A spin glass with local fields on the ruby lattice, repeating every 24 sites

The infinite ruby lattice has sites (−1,−1), (2,−1), (1,1), (3,1), (−1,2), (1,3), repeated with periods (5,0) and (0,5), with metric R² = x² + xy + y². Spins σ = ±1 have H = −Σ J σσ′ − Σ η σ, with bonds on the pairs at R² = 3 and those at 4. The couplings have periods (10,0) and (0,10). A cell's sites are a (−1,−1), b (2,−1), c (4,−1), d (7,−1), e (1,1), f (3,1), g (6,1), h (8,1), i (−1,2), j (4,2), k (1,3), l (6,3), m (−1,4), n (2,4), o (4,4), p (7,4), q (1,6), r (3,6), s (6,6), t (8,6), u (−1,7), v (4,7), w (1,8), x (6,8). Two letters name a bond, which may cross into the next cell. Unless listed, J = 1 and η = 0.

Sample 1: J = −1 on ah, be, bw, dx, ek, gl, sx; η = −1 on p; η = 1 on c, g, j; η = −2 on h, k, o; η = 2 on s, t.
Sample 2: J = −1 on bv, bw, ek, gh, jn, tu; η = −1 on k; η = −2 on g, h; η = 2 on a.
Sample 3: J = −1 on bw, dg, dx, ef, ek, fk, ip, jn, km, lo, no, qr, rw, sv, tu; η = −1 on c, n; η = 1 on d, e, f, h, i, r, u; η = −2 on q, t; η = 2 on a, j, l, s.
Sample 4: J = −1 on ah, aw, bc, be, qr, rv, tx; η = −1 on u; η = 1 on e; η = −2 on p; η = 2 on d.

Bound each sample's ground-state energy per cell, E₀, over all configurations of the infinite lattice.

Per cell, E = −S + 2W, where S is the sum of the strengths |J| and |η|, and W is that sum over the broken (positive) terms. A loop with a negative product of J, or a path [a…b] with a negative product of J and its two end fields, must break one of these terms. If such loops and paths are weighted so that those through each term add to at most its strength, their total weight is at most W. Those tried here repeat no letter, paths have at most 6 terms, and loops must close in the infinite lattice.

Sample 1 has S = 62. Its shortest candidates have 3 terms ([gh], [jo], [ps], efk, ghl, stx), and the best weights give W ≥ 5. Breaking ef, gh, jo, ps, st in every cell would pay for these, but gives bvrw no break. Allowing up to 4, 5, 6 terms (24, 66, 143 candidates) gives 19/2, 10, 11.
The certificate puts weight 1 on ghl, stx, [jo], [ps], bvrw, bcfe, eipmk, [gjno], [himt], [cxdah], [knqut]. So E₀ ≥ −62 + 2·11 = −40.
Setting σ = +1 only on b, c, s, t, v, x breaks ah, cf, ek, gl, mt, ps, rv, sx, tu, g, j (a single letter is a field), so W = 11 and E₀ = −40. The shortest loops and paths proved 45% of W. A ground state can break terms with spare strength only at zero density, and here these are au, aw, cv, dg, du, fj, fk, lo, lp, or, qr, qw, sv, k, s.

Sample 2 has S = 55. Its shortest candidates have 3 terms ([ah], [gh], bcv, efk, ghl, jno), and the best weights give W ≥ 5. Breaking ah, bc, ef, gh, jn in every cell would pay for these, but gives dutx no break. Allowing up to 4, 5, 6 terms (11, 27, 43 candidates) gives 7, 15/2, 8.
The certificate puts weight 1 on bcv, efk, jno, [gh], dutx, [adg], ahiebw, [auqnk]. So E₀ ≥ −55 + 2·8 = −39.
Setting σ = −1 on the whole cell breaks bv, bw, ek, gh, jn, tu, a, so W = 8 and E₀ = −39. The shortest loops and paths proved 63% of W. Strength is spare on cf, cx, fj, gj, gl, hl, im, ip, km, lo, lp, mp, mt, or, ps, qr, qw, rv, rw, st, sv, sx, h.

Sample 3 has S = 69. Its shortest candidates have 3 terms ([cf], [ef], [qu], [st], efk, imp), and the best weights give W ≥ 5. Breaking cf, ef, im, qu, st in every cell would pay for these, but gives adgh no break. Allowing up to 4, 5 terms (37, 131 candidates) gives 21/2, 12.
The certificate puts weight 1 on efk, imp, adgh, [awq], [auq], [cbe], [jol], [rvs], [dxcf], [lpst], [nkmt], [sxtu]. So E₀ ≥ −69 + 2·12 = −45.
Setting σ = −1 only on k, m, n, p, q, s, t, w, x breaks aw, cx, dg, ef, im, km, lo, lp, qu, c, s, so W = 12 and E₀ = −45. The shortest loops and paths proved 42% of W. Strength is spare on bv, bw, cv, du, ei, fj, gj, gl, hi, hl, jn, no, nq, or, qr, rw, h, i, j.

Sample 4 has S = 54. Its shortest candidates have 3 terms ([du], bcv, qrw, stx), and the best weights give W ≥ 4. Breaking bc, du, qr, st in every cell would pay for these, but gives adgh no break. Allowing up to 4, 5 terms (11, 24 candidates) gives 7, 8.
The certificate puts weight 1 on [du], adgh, auqw, bvrw, norq, [eip], cvstx, [dxsp]. So E₀ ≥ −54 + 2·8 = −38.
Setting σ = +1 only on b, r, w breaks ah, bv, or, qw, tx, d, e, so W = 8 and E₀ = −38. The shortest loops and paths proved 50% of W. Strength is spare on bc, be, cf, ef, ek, fj, fk, gj, gl, hi, hl, im, jn, jo, km, kn, lo, lp, mp, mt, tu.

All this took 2 s.